Entropy of a four-state model with anisotropic exclusions on the square lattice

Each site of the infinite square lattice is in one of the states a, b, c, d. Neighbours along x may not form the pairs ad, bb, cc or cd, and neighbours along y may not form the pair aa, in either order. All allowed configurations have weight 1. Bound κ = lim Z^(1/N), where Z sums these weights on a rectangle of N sites with free boundaries. The entropy per site is ln κ.

Bounds are rounded outwards (lower ones down, upper ones up). Gaps and percentages come from the printed numbers.

Let λₙ and μₙ be the growth factors of Z per row on an open strip and on a cylinder, with rows of n sites along y. Building Z column by column instead uses a matrix S that is symmetric, because the weights are mirror symmetric. Rayleigh's principle for S, with half of a strip as trial vector, gives κ^(n−m) ≥ λₙ/λₘ for odd m < n, and tr Sⁿ gives κⁿ ≤ μₙ for even n (Calkin–Wilf).

Each growth factor is the top eigenvalue of a transfer matrix T. Rows equivalent under spatial symmetry form one class. Entry (i, j) sums the weights of all rows of class j that can follow one of class i. Rows that are forbidden, or that nothing can follow, are left out.

Strip of 1, on a, b, c, d: T = [1 1 1 0; 1 0 1 1; 1 1 0 0; 0 1 0 1] has the characteristic factor x⁴ − 2x³ − 3x² + 3x + 2, so λ₁ ≈ 2.5962.
Strip of 2, on ab, ac, ad, bb, bc, bd, cc, cd, dd: T = [1 2 1 0 1 1 1 1 0; 2 1 0 1 1 0 0 0 0; 1 0 1 1 1 1 0 1 0; 0 2 2 0 0 0 1 2 1; 1 1 1 0 1 1 0 0 0; 1 0 1 0 1 1 0 1 1; 2 0 0 1 0 0 0 0 0; 1 0 1 1 0 1 0 0 0; 0 0 0 1 0 2 0 0 1] maps (32, 24, 26, 29, 22, 24, 16, 19, 16) to (187, 139, 152, 170, 128, 139, 93, 111, 93), so 139/24 ≤ λ₂ ≤ 170/29. Numerically, λ₂ ≈ 5.8275. Closing it changes nothing, so μ₂ = λ₂.
Cylinder of 3, on abb, abc, abd, acc, acd, add, bbb, bbc, bbd, bcc, bcd, bdd, ccc, ccd, cdd, ddd: T = [0 2 2 3 4 1 0 0 0 1 2 1 1 2 1 0; 1 3 2 1 1 0 0 1 1 1 1 0 0 0 0 0; 1 2 2 0 2 1 0 1 1 1 2 1 0 1 1 0; 3 2 0 0 0 0 1 1 0 0 0 0 0 0 0 0; 2 1 2 0 1 0 1 1 1 0 1 0 0 0 0 0; 1 0 2 0 0 1 1 1 2 0 2 1 0 0 1 0; 0 0 0 3 6 3 0 0 0 0 0 0 1 3 3 1; 0 2 2 1 2 1 0 0 0 1 2 1 0 0 0 0; 0 2 2 0 2 2 0 0 0 1 2 1 0 1 2 1; 1 2 2 0 0 0 0 1 1 0 0 0 0 0 0 0; 1 1 2 0 1 1 0 1 1 0 1 1 0 0 0 0; 1 0 2 0 0 1 0 1 1 0 2 2 0 0 1 1; 3 0 0 0 0 0 1 0 0 0 0 0 0 0 0 0; 2 0 2 0 0 0 1 0 1 0 0 0 0 0 0 0; 1 0 2 0 0 1 1 0 2 0 0 1 0 0 0 0; 0 0 0 0 0 0 1 0 3 0 0 3 0 0 0 1] maps (35, 25, 32, 17, 23, 27, 33, 23, 30, 16, 22, 25, 11, 16, 20, 17) to (432, 305, 396, 211, 290, 331, 406, 289, 372, 202, 274, 310, 138, 197, 244, 215), so 305/25 ≤ μ₃ ≤ 215/17. Numerically, μ₃ ≈ 12.387.

Each eigenvalue lies between a Rayleigh quotient and the largest ratio (Tv)ᵢ/vᵢ of a positive vector (Collatz–Wielandt), and what follows uses those enclosures unrounded, or the exact values. The table takes the best m, and gives the least gap so far in ln κ over the entropy, Δ ≈ 0.845 per site. The time at n = 5 includes finding μ₅.
n | m | κ ≥ | κ ≤ | gap/Δ | time
2 | 1 | 2.2446 | 2.4141 | 8.6% | <0.01 s
3 | 1 | 2.3033 | – | 5.6% | <0.01 s
4 | 3 | 2.3163 | 2.3324 | 0.82% | <0.01 s
5 | 3 | 2.3251 | – | 0.37% | 0.02 s
6 | 5 | 2.3271 | 2.3293 | 0.11% | 0.09 s
7 | 5 | 2.32846 | – | 0.043% | 0.09 s
8 | 7 | 2.328766 | 2.329053 | 0.015% | 2 s
9 | 7 | 2.328952 | – | 0.0051% | 2 s

Parity matters here: λ₃/λ₂ = 2.364 exceeds κ and μ₃^(1/3) = 2.314 is below κ. The trial vector may also weight the states a, b, c, d along each side of the strip: (3, 4, 4, 4) lifts √(λ₃/λ₁) from 2.30333 to 2.32880, and (5, 6, 7, 7) lifts λ₄/λ₃ from 2.316340 to 2.329034. Strips and cylinders with rows along x give 2.325 ≤ κ ≤ 2.350 up to n = 6.

Altogether 2.329034 ≤ κ ≤ 2.329053, so 0.8454535 ≤ ln κ ≤ 0.8454618. Averaging each interaction independently, like Pauling, gives κ ≈ 4 × 15/16 × 5/8 = 2.34375, whose logarithm lies 0.74% of Δ above the upper bound.